Sums of squares for the gap of a 5-state chain with a matrix-product ground state

On an infinite chain with the states |0⟩, |1⟩, |2⟩, |3⟩, |4⟩, Ω has amplitudes ⋯A(s₁)A(s₂)⋯, where
A(0) = [[2,0,0], [0,1,0], [0,0,−1]]
A(1) = [[1,0,0], [0,−1,0], [0,0,0]]
A(2) = [[0,0,1], [2,0,0], [0,−1,0]]
A(3) = [[0,2,0], [0,0,−1], [0,0,0]]
A(4) = [[0,0,0], [0,0,0], [0,1,0]]
In H = Σhᵢ, each h projects 2 adjacent sites on the kernel of their density matrix in Ω. Bound the bulk gap Δ.

All bounds are rounded outwards (lower ones down, upper ones up). The percentage width comes from the printed bounds.

The entries of A(s₁)A(s₂) give the 2-site states that occur in Ω:
(1,1): 4|00⟩ + 2|01⟩ + 2|10⟩ + |11⟩ + 4|32⟩
(1,2): 4|03⟩ + 2|13⟩ − |22⟩ + |24⟩ + 2|30⟩ − 2|31⟩
(1,3): 2|02⟩ + |12⟩ − |20⟩ − 2|33⟩
(2,1): 2|02⟩ − 2|12⟩ + 4|20⟩ + 2|21⟩
(2,2): |00⟩ − |01⟩ − |10⟩ + |11⟩ + 4|23⟩ + |32⟩ − |34⟩
(2,3): −|03⟩ + |13⟩ + 2|22⟩ + |30⟩
(3,1): −2|22⟩ + 2|42⟩
(3,2): |02⟩ − |04⟩ − |20⟩ + |21⟩ + |40⟩ − |41⟩
(3,3): |00⟩ + |23⟩ − |43⟩
They span 9 of 25 dimensions. Products of length 2 span all 3×3 matrices and 3 sites have exactly 9 zero-energy states. So on any longer stretch those differ only by their end indices, and Ω is the infinite chain's only one. The range of h, split into the parts P that it does not mix, is the orthogonal complement, spanned by these vectors:
P₁: |14⟩
P₂: |44⟩
P₃: |01⟩ − |10⟩; |00⟩ − |32⟩ + |43⟩; |00⟩ − |01⟩ − |10⟩ − |23⟩ − |34⟩; |01⟩ + 2|11⟩ − |32⟩; |01⟩ + |10⟩ − |32⟩ − 3|34⟩
P₄: |04⟩ + |40⟩; |04⟩ − |41⟩; |02⟩ − |21⟩ + |33⟩; |12⟩ + |20⟩ − |21⟩ + |40⟩ − |41⟩; 2|12⟩ + 2|21⟩ + |33⟩ − |40⟩ + |41⟩
P₅: |13⟩ − |30⟩; |03⟩ − |13⟩ + |22⟩ − |24⟩ + |42⟩; 2|24⟩ + |31⟩; |13⟩ − |22⟩ − |24⟩ + |30⟩ + 2|31⟩ − |42⟩

The transfer map E(X) = ΣA(s)XA(s)ᵀ is [[5,4,1], [4,2,1], [0,2,1]] on X₁₁,X₂₂,X₃₃ and [[1,−2,2], [−2,−1,0], [0,−1,−2]] on X₁₂,X₂₃,X₃₁ (likewise transposed). From (x + 1)(x − 1)(x − 8)(x³ + 2x² − 5x − 14)² = 0 its top eigenvalue is λ = 8, with left eigenvector L = diag(4, 3, 1) and right R = diag(10, 7, 2). The next in modulus is 2.43, so the correlation length is 0.839.

One site has density matrix [[183,59,0,0,0], [59,61,0,0,0], [0,0,135,0,−7], [0,0,0,118,0], [0,0,−7,0,7]]/504. A single mode Σₓe^(ikx)(Oₓ − ⟨O⟩)Ω is orthogonal to Ω, so Δ is at most its energy f/S, where f and S are the Fourier sums over all x of ⟨O₀†HOₓ⟩ and of the connected Cₓ = ⟨O₀†Oₓ⟩. Cₓ and S come from unrounded values. The 9 best distinct bounds from the |s⟩⟨t|, with k the best multiple of π/2 or π/3 for each O:
O | ⟨O⟩ | C₀, C₁, C₂ | f | k | S | Δ ≤
|0⟩⟨1| | 59/504 | 0.107, 0.0312, −0.00199 | 0.1014 + 0.03324 cos k | 0 | 0.1667 | 0.808
|0⟩⟨2| | 0 | 15/56, 31/576, 5/512 | 0.2663 + 0.06582 cos k | 0 | 963/2344 | 0.809
|0⟩⟨3| | 0 | 59/252, 109/2016, 0.00775 | 0.194 + 0.0694 cos k | 0 | 0.369 | 0.714
|2⟩⟨0| | 0 | 61/168, 31/576, 5/512 | 0.2337 + 0.02867 cos k | 0 | 0.5061 | 0.519
|2⟩⟨1| | 0 | 61/504, −5/168, −1/504 | 0.0830 − 0.0144 cos k | π | 0.177 | 0.551
|2⟩⟨3| | 0 | 59/252, 1/48, −17/4032 | 0.1783 + 0.03748 cos k | 2π/3 | 0.2240 | 0.713
|2⟩⟨4| | −1/72 | 71/5184, −1/5184, 1/41472 | 0.01016 − (19/33696) cos k | 0 | 0.01335 | 0.719
|3⟩⟨0| | 0 | 61/168, 109/2016, 0.00775 | 0.3542 + 0.01995 cos k | 0 | 0.4977 | 0.752
|3⟩⟨4| | 0 | 1/72, 0, 0 | 0.01168 + 0.001197 cos k | π | 1/72 | 0.755
Optimizing a plane wave of one tensor B that replaces the A's on 1, 2, 3 sites (36, 180, 900 parameters, 8 s) gives Δ ≤ 0.151, 0.123, 0.121 at k = π.

Lower bounds. Let εₘ be the least nonzero level of m consecutive terms with open ends. Terms more than 1 apart commute, so their products are ≥ 0, and ‖h‖ ≤ 1. Squaring the block and adding its translates, as Knabe did, then gives Δ ≥ (mεₘ − 1)/(m − 1), which no length below makes positive. More flexibly, a semidefinite program makes Σᵢⱼhᵢhⱼ/(m − |i − j|) − γΣhᵢ/m + Y⊗1 − 1⊗Y ≥ 0 on the block, where Y acts on the excited states of m − 1 terms, within each class of strings that they connect. Over all translates Y cancels and only distant products are missing, so H² ≥ γH and Δ ≥ γ.
m | largest matrix | εₘ ≥ | unknowns in Y | γ | seconds
2 | 42 | 0.1039 | 42 | fails (≈ −0.41) | 0.09
3 | 209 | 0.0914 | 2226 | 0.0923 | 7

What mattered at m = 3. Each version of that inequality is limited by a worst block state (uncertified), whose products at distance 0, 1, … add up to about the best γ, in units of its energy. With Y = 0 it has 11, 53, 36% of its energy on successive terms, whereas Y forces equal shares.
version | % of its energy in the leading parts of h | products by distance | γ
Y = 0 | P₃: 40, P₄: 31, P₅: 22, P₂: 4, the rest: 3 | 1.000, −1.374, 0.064 | none
no products beyond distance 1 | P₅: 40, P₃: 32, P₄: 25, P₁: 2, the rest: 1 | 1.000, −1.159 | none
full | P₅: 43, P₃: 30, P₄: 25, P₁: 2, the rest: <1 | 1.0000, −1.0237, 0.1161 | 0.0923
The best trial state puts 3, <1, 29, 23, 45% of its energy in P₁, P₂, P₃, P₄, P₅.

So 0.0923 ≤ Δ ≤ 0.121, a width of 24% of the upper bound. A ring of 6 sites has gap 0.122 (uncertified), but these bounds are for the infinite chain.